A lower bound worked in full for diazomethane (H₂CNN), (4e, 3o)

The model geometry is planar C2v, with these bond lengths in Å: C–N1 1.29; N1–N2 1.14; each C–H 1.08. Angles: C–N1–N2 180°, H1–C–N1 118°. H is the Coulomb Hamiltonian of 4 electrons in the 3 natural orbitals of a ¹A₁ CASSCF/cc-pVDZ solution, with 9 inner orbitals (7 a₁, 2 b₂) kept full.

Orbitals (C2v labels; main atomic weights):
1 (b₁): π(C–N1, N1–N2); N1 2p 60%, N2 2p 28%
2 (b₁): nonbonding π; C 2p 54%, N2 2p 44%
3 (b₁): π*(C–N1, N1–N2); N1 2p 38%, C 2p 32%

With E_pq = Σ_σ a†_pσ a_qσ, and leaving out the constant energy of the nuclei and inner orbitals, H = Σ h_pq E_pq + ½ Σ (pq|rs)(E_pq E_rs − δ_qr E_ps). The integrals below, rounded to whole millihartrees (mEh), define this finite model, whose lower bounds say nothing about the continuum. Those not related to them by permutation symmetry are zero.
h₁₁ = −1863, h₂₂ = −1418, h₃₃ = −1277, h₁₂ = −58, h₁₃ = 112, h₂₃ = −96
(11|11) = 524, (22|22) = 409, (33|33) = 466, (11|22) = 392, (11|33) = 466, (22|33) = 414
(12|12) = 97, (13|13) = 104, (23|23) = 139
(11|12) = 26, (11|13) = −82, (11|23) = 60, (12|13) = 32, (12|22) = 9, (12|23) = 104, (12|33) = 9, (13|22) = 28, (13|23) = 7, (13|33) = −27, (22|23) = 8, (23|33) = 24

Enclose its lowest singlet energy E by a trial state and a certificate short enough to check.

Energy bounds are rounded outwards (lower ones down, upper ones up), and floors on eigenvalues are rounded down. Gaps come from the printed energies.

The determinant Φ with occupations |220⟩ has E₀ = 2h₁₁ + 2h₂₂ + (11|11) + (22|22) + 4(11|22) − 2(12|12) = −4255. These orthogonal functions have its spin:
E₃₂²Φ/2, with coupling to Φ (23|23) = 139, lies −2h₂₂ + 2h₃₃ − (22|22) + (33|33) − 4(11|22) + 4(11|33) + 2(12|12) − 2(13|13) = 621 above it
E₃₁²Φ/2, with coupling to Φ (13|13) = 104, lies −2h₁₁ + 2h₃₃ − (11|11) + (33|33) − 4(11|22) + 4(22|33) + 2(12|12) − 2(23|23) = 1118 above it
On Φ and these, H − E₀ has the lower triangle [0; 139, 621; 104, 97, 1118]. The coefficients 1, −0.2, −0.07 give E ≤ −4255 − 37.1258/1.0449 ≤ −4290.53. Full CI, which is numerically exact, gives E ≤ −4290.546, so the correlation energy E₀ − E is 35.546 mEh.

On 4 electrons, H is a sum over pairs of K = (h + h′)/3 + v, where h and h′ act on the pair's two electrons and v is their repulsion. A singlet has on average 3 singlet and 3 triplet pairs. Each costs at least K's lowest eigenvalue for its spin (the D condition). The normalized pair 11 has 2×(−1863)/3 + 524 = −718.0, and 12 has (−1863 − 1418)/3 + 392 ± 97. Here are K's blocks, as rounded lower triangles, each with a floor on its eigenvalues that was proved by exact elimination.
Singlet 11, 12, 13, 22, 23, 33: [−718.0; 9.4, −604.7; −63.2, 60.0, −476.7; 97.0, −14.6, 147.1, −536.3; 45.3, 169.3, −3.3, −33.9, −345.3; 104.0, 9.9, 14.6, 139.0, −11.3, −385.3] ≥ −815.6
Triplet 12, 13, 23: [−798.7; −4.0, −684.7; 38.7, −17.3, −623.3] ≥ −806.9
So E ≥ −3×815.6 − 3×806.9 = −4867.5, a gap of 1623% of the correlation energy.

Holes give the Q condition. The full shell has the Fock elements F₁₁ = −1863 + 524 + 2×392 − 97 + 2×466 − 104 = 176, F₂₂ = −1418 + 409 + 2×392 − 97 + 2×414 − 139 = 367, F₃₃ = −1277 + 466 + 2×466 − 104 + 2×414 − 139 = 706, F₁₂ = −12, F₁₃ = −45 and F₂₃ = 24, and the energy tr(h + F) = −3309. Its 2 holes have −F for h and the same repulsion, and form one singlet pair.
Singlet 11, 12, 13, 22, 23, 33: [172.00; 53.74, −54.00; −52.33, 68.00, −312.00; 97.00, 29.70, 147.08, −325.00; 45.25, 177.00, 28.00, −22.63, −520.00; 104.00, 9.90, 25.46, 139.00, 0, −946.00] ≥ −981.55
So E ≥ −3309 − 981.55 = −4290.55, which is exact but for rounding, since any state of one pair is allowed.